Casimir bounds for spins 1 on a pentagonal prism

All 10 sites have spin s = 1. H = Σ J Sᵢ·Sⱼ over 15 bonds:
J = 4 on 1–6, 2–7, 3–8, 4–9, 5–10
J = 3 on 1–2, 1–5, 2–3, 3–4, 4–5, 6–7, 6–10, 7–8, 8–9, 9–10
Bound E₀, the lowest of its 59,049 energies, by splitting H into solvable pieces.

Bounds are rounded outwards (lower ones down, upper ones up). Gaps, the slack and its shares come from the printed numbers.

If H is a sum of pieces, E₀ is at least the sum of their lowest eigenvalues. S(A) sums the spins on the sites A, so S(A)² = Σ s(s+1) + 2Σ Sᵢ·Sⱼ. Two such spins of sizes a and b, coupled to c (written a ⊗ b → c), have S(A)·S(B) = [c(c+1) − a(a+1) − b(b+1)]/2. Images are under the 20 symmetries generated by (2 5)(3 4)(7 10)(8 9), (1 2 3 4 5)(6 7 8 9 10) and (1 6)(2 7)(3 8)(4 9)(5 10).

Minimizing each bond, E₀ ≥ −10×3×1×(1 + 1) − 5×4×1×(1 + 1) = −100. That would need S₁·S(2,5,6) = −3×2 = −6, below its minimum −4.

A star is a site with some of its neighbours. A linear program shares the couplings among stars:
  S₁·S(2,5,6) ≥ −1×(3 + 1) = −4 [10 images]
  0.5 S₁·S(2,6) ≥ −0.5×1×(2 + 1) = −1.5 [20 images]
Pairs in several pieces get their full J: 2×1 + 2×0.5 = 3 on 1–2; 2×1 + 4×0.5 = 4 on 1–6 (and pairs equivalent by symmetry). So E₀ ≥ −10×4 − 20×1.5 = −70. Bicliques such as S(1,7)·S(2,6) gain nothing.

S(A)², S(B)² and S(A)·S(B) commute, so mixed pieces are solvable too, bonded or not:
  −(3/11) S₁·S(3,4,7,10) + (1/22) S(3,4,7,10)² is least at 1 ⊗ 3 → 4: −(3/11)×3 + (1/22)×12 = −3/11 [10 images]
  (16/11) S₁·S(2,5,6) + (8/33) S(2,5,6)² is least at 1 ⊗ 3 → 2: (16/11)×(−4) + (8/33)×12 = −32/11 [10 images]
  −(2/11) S(1,6)·S(3,8) + (3/11) S(1,6)² + (3/11) S(3,8)² is least at 0 ⊗ 0 → 0: −(2/11)×0 + (3/11)×0 + (3/11)×0 = 0 [5 images]
  −(10/33) S₁·S(7,10) + (5/66) S(7,10)² is least at 1 ⊗ 2 → 3: −(10/33)×2 + (5/66)×6 = −5/33 [10 images]
Pairs in several pieces get their full J: 2×16/11 + 1/11 = 3 on 1–2; 16/33 + 5/33 + 1/11 − 2/11 − 2×3/11 = 0 on 1–3; 2×16/11 + 2×6/11 = 4 on 1–6; 2×16/33 + 2×1/11 − 2×3/11 − 2×10/33 = 0 on 1–7; 2×1/11 − 2/11 = 0 on 1–8 (and pairs equivalent by symmetry). Subtract the squares' s(s+1) terms, (530/33)×2 = 1060/33. So E₀ ≥ −10×3/11 − 10×32/11 − 10×5/33 − 1060/33 = −720/11.

Any state's mean energy bounds E₀ from above. A collinear state with 2, 4, 5, 6, 8 down frustrates 4–5, 9–10 and gives −5×4 − 8×3 + 2×3 = −38. In a coupled state Sᵢ acts as gᵢS(A) (projection theorem), with g = 1 at first. Joining A to B adds the energy K times the product S(A)·S(B), where K = Σ J gᵢgⱼ over the bonds between them:
  Align S(1,10) to 2: g = 1/2.
  Align S(2,6) to 2: g = 1/2.
  Align S(3,7) to 2: g = 1/2.
  Align S(5,9) to 2: g = 1/2.
  S(3,7) with S₈, 2 ⊗ 1 → 1: product (2 − 6 − 2)/2 = −3, K = 4×(1/2) + 3×(1/2) = 3.5, energy −10.5; g scales by (6 − 3)/2 = 3/2 and −1/2.
  S₄ with S(5,9), 1 ⊗ 2 → 1: product (2 − 2 − 6)/2 = −3, K = 3×(1/2) + 4×(1/2) = 3.5, energy −10.5; g scales by (2 − 3)/2 = −1/2 and 3/2.
  S(2,6) with S(3,7,8), 2 ⊗ 1 → 1: product (2 − 6 − 2)/2 = −3, K = 2×3×(1/2)×(3/4) + 4×(1/2)×(3/4) = 3.75, energy −11.25; g scales by (6 − 3)/2 = 3/2 and −1/2.
  S(1,10) with S(2,3,6,7,8), 2 ⊗ 1 → 1: product (2 − 6 − 2)/2 = −3, K = 2×3×(1/2)×(3/4) + 4×(1/2)×(3/4) = 3.75, energy −11.25; g scales by (6 − 3)/2 = 3/2 and −1/2.
  S(1,2,3,6,7,8,10) with S(4,5,9), 1 ⊗ 1 → 0: product (0 − 2 − 2)/2 = −2, K = 2×3×(3/4)×(3/4) + 3×(−1/2)×(3/16) + 3×(−1/8)×(3/4) + 4×(3/4)×(3/4) = 5.0625, energy −10.125.
So E₀ ≤ −2×10.5 − 2×11.25 − 10.125 = −53.625, with S = 0.

method | certified E₀ | relative gap to −60.559
15 bonds | ≥ −100.000 | 65%
+ 40 stars | ≥ −70.000 | 16%
+ 5 bicliques | ≥ −70.000 | 16%
35 pieces as above | ≥ −65.455 | 8.1%
SDP, ⟨O†O⟩ ≥ 0 for O linear in the spins (5 moments, <0.1 s) | ≥ −88.542 | 46%
SDP, O quadratic (76 moments, <0.1 s) | ≥ −61.735 | 1.9%
collinear | ≤ −38.000 | 37%
coupled | ≤ −53.625 | 11%
matrix-product state (51 multiplets kept, S = 0, 0.4 s) | ≤ −60.559 | 0

Uncertified ⟨Sᵢ·Sⱼ⟩, averaged over images, in the matrix-product state (coupled state in brackets): −1.001 (−0.938) on 1–2, −1.526 (−1.275) on 1–6. The last split's slack, −60.559 + 65.455 = 4.896, divides among its pieces by how far their means in that state (from unrounded correlations) exceed their minima:
piece | mean | minimum | share with images
−(2/11) S(1,6)·S(3,8) + (3/11) S(1,6)² + (3/11) S(3,8)² | 0.52 | 0 | 53%
(16/11) S₁·S(2,5,6) + (8/33) S(2,5,6)² | −2.798 | −32/11 | 23%
−(3/11) S₁·S(3,4,7,10) + (1/22) S(3,4,7,10)² | −0.181 | −3/11 | 19%
−(10/33) S₁·S(7,10) + (5/66) S(7,10)² | −0.126 | −5/33 | 5%